A lower bound from overlapping impurity models for an acyclic C₁₂H₁₄ cation in the Hubbard model

The neutral parent is C₁₂H₁₄, with the SMILES [CH2]C([CH2])=CC(C=C)=C(C=C)C=C. Its 12 carbons, numbered in that order, have one π orbital each, and the 11 bonds are 1–2–3, 4–5–6–7, 8–9–10, 11–12, 2–4, 5–8 and 8–11. The Hamiltonian is H = −t Σ hᵢⱼ + U Σ nᵢ↑nᵢ↓, where hᵢⱼ = Σσ (c†ᵢσ cⱼσ + h.c.) hops along a bond. Here t = 1 and U = 1.5, so energies are in units of t.

We bound E₀, the lowest energy of this finite lattice model with 11 π electrons, by writing H as small impurity models plus free electrons.

Bounds are rounded outwards (lower ones down, upper ones up). Gaps and their percentages come from the printed numbers.

The Hückel levels are ±2.206, ±1.732, ±1.338, ±1, ±0.587 and 0 (twice), so 11 free electrons leave an open shell, with one in the two orbitals at 0. The best determinant found gives −10.155 and a Lanczos vector of spin 1/2 over 731,808 determinants gives E₀ ≤ −10.635. The difference, 0.480, serves as the correlation energy.

Let P be the spin-summed density matrix of free electrons at a temperature τ. For τ = 0.2, the best of seven tried for single atoms, the chemical potential is −0.17 and the occupations, each rounded from its full value, are over 1.99 (×2), 1.99, 1.97, 1.78, 0.60 (×2), 0.04, 0.01 and under 0.01 (×3). In P, atom i is tied to just one other orbital, its bath fᵢ ∝ Σ Pᵢⱼcⱼ over j ≠ i. Since 1.5n↑n↓ = 0.75(n − 1)² + 0.75(n − 1), we take from H, for each atom, the two-orbital piece 0.75(nᵢ − 1)² − vΣσ(c†ᵢσfᵢσ + h.c.) + a(nᵢ − 1) + b(Σσ f†ᵢσfᵢσ − 1), with fᵢ normalized. What remains has no interaction, and the lowest energies of all the parts add up to a lower bound, although the fᵢ overlap. A piece's lowest energy is taken over all electron numbers. Below, fᵢ is row i of 100P, rounded and without its smallest entries, for the first of the equivalent atoms; v, a and b are tuned; and the slack is the piece's mean in the symmetry-averaged trial state less its bound.

atoms | fᵢ ∝ | v | a | b | energy ≥ | slack
1, 3 | 62c₂ + 17c₃ − 15c₅ + 9c₇ + 6c₄ − 4c₈ + 4c₉ + 4c₁₁ + 3c₁₀ + 3c₁₂ | 0.15 | 0.28 | −0.1 | −0.1265 | 0.080
2 | 62c₁ + 62c₃ + 46c₄ − 7c₈ − 6c₆ + 4c₁₀ + 4c₁₂ | 0.64 | 0.64 | 0.42 | −0.9690 | 0.039
4 | 63c₅ + 46c₂ − 25c₇ − 11c₉ − 11c₁₁ + 8c₈ − 7c₁₀ − 7c₁₂ + 6c₁ + 6c₃ | 0.28 | 0.17 | 0.01 | −0.3045 | 0.081
5 | 63c₄ + 48c₈ + 45c₆ − 15c₁ − 15c₃ − 15c₁₀ − 15c₁₂ + 3c₇ | 0.35 | 0.43 | 0.26 | −0.4257 | 0.054
6 | 85c₇ + 45c₅ − 6c₂ − 6c₉ − 6c₁₁ | 0.48 | 0.27 | 0.2 | −0.6568 | 0.022
7 | 85c₆ − 25c₄ − 15c₈ + 9c₁ + 9c₃ + 9c₁₀ + 9c₁₂ + 3c₅ | 0.22 | 0.29 | 0.14 | −0.2121 | 0.049
8 | 50c₉ + 50c₁₁ + 48c₅ − 15c₇ + 9c₁₀ + 9c₁₂ + 8c₄ − 7c₂ − 4c₁ − 4c₃ | 0.34 | 0.15 | −0.14 | −0.4208 | 0.089
9, 11 | 82c₁₀ + 50c₈ − 16c₁₂ − 11c₄ − 6c₆ + 4c₁ + 4c₃ | 0.71 | 0.39 | 0.23 | −1.0989 | 0.023
10, 12 | 82c₉ − 16c₁₁ − 15c₅ + 9c₇ + 9c₈ − 9c₁₂ − 7c₄ + 4c₂ + 3c₁ + 3c₃ | 0.24 | 0.19 | −0.03 | −0.2438 | 0.059

The 12 pieces add up to at least −5.9273. H's one-body matrix less theirs has eigenvalues e = −1.7716, −1.2279, −0.8656, −0.3797, −0.3534, −0.3495, −0.3493, −0.3483, −0.3404, −0.0035, 0.3026 and 0.9267, and the remainder is Σ e(n − 1) over those orbitals, plus (U/2)(11 − 12) = −0.75. With 11 electrons Σ e(n − 1) is at least −4.786, so E₀ ≥ −0.75 − 4.786 − 5.9273 = −11.4633. The 12 pieces' slacks add up to 0.658, which is 79% of the 0.8283 between this and the upper bound.

With P unrounded, τ sets how far the baths reach. A piece can also be a bond with its baths (orthogonalized to it and each other), any one-body terms and tuned shares of U. Each bound is found and verified in about 0.2 s for atoms and 0.7 s for bonds, and gaps are shares of the correlation energy.

τ | neighbours' share of Σ Pᵢⱼ², i ≠ j | E₀ ≥ from 12 atoms | gap | E₀ ≥ from 11 bonds | gap
0.1 | 89% | −11.474 | 175% | −10.896 | 54%
0.2 | 91% | −11.458 | 171% | −10.899 | 55%
0.3 | 94% | −11.467 | 173% | −10.907 | 57%
0.5 | 97% | −11.507 | 182% | −10.906 | 56%
0.7 | 98% | −11.581 | 197% | −10.906 | 56%
1 | 99% | −11.675 | 217% | −10.926 | 61%
2 | 99.9% | −11.785 | 240% | −10.983 | 73%

At τ = 0.1, the 13 connected triples with their baths (up to six orbitals, 27 s) give E₀ ≥ −10.713, a gap of 16%. Without baths, the bounds and gaps are −13.726 (644%) for atoms, −12.423 (373%) for bonds, −11.544 (189%) for triples and −11.122 (101%) for connected sets of four. At best, −10.713 ≤ E₀ ≤ −10.635. At other U, the best of those temperatures give:

U | best determinant | E₀ ≤ | τ | E₀ ≥ from atoms | gap | τ | E₀ ≥ from bonds | gap
0.5 | −12.518 | −12.575 | 0.1 | −12.803 | 400% | 0.1 | −12.635 | 105%
1 | −11.326 | −11.547 | 0.1 | −12.050 | 228% | 0.1 | −11.697 | 68%
2 | −9.034 | −9.831 | 0.5 | −10.933 | 138% | 0.7 | −10.189 | 45%
4 | −5.965 | −7.496 | 1 | −9.324 | 119% | 1 | −8.156 | 43%
8 | −3.748 | −5.277 | 2 | −7.796 | 165% | 1 | −6.320 | 68%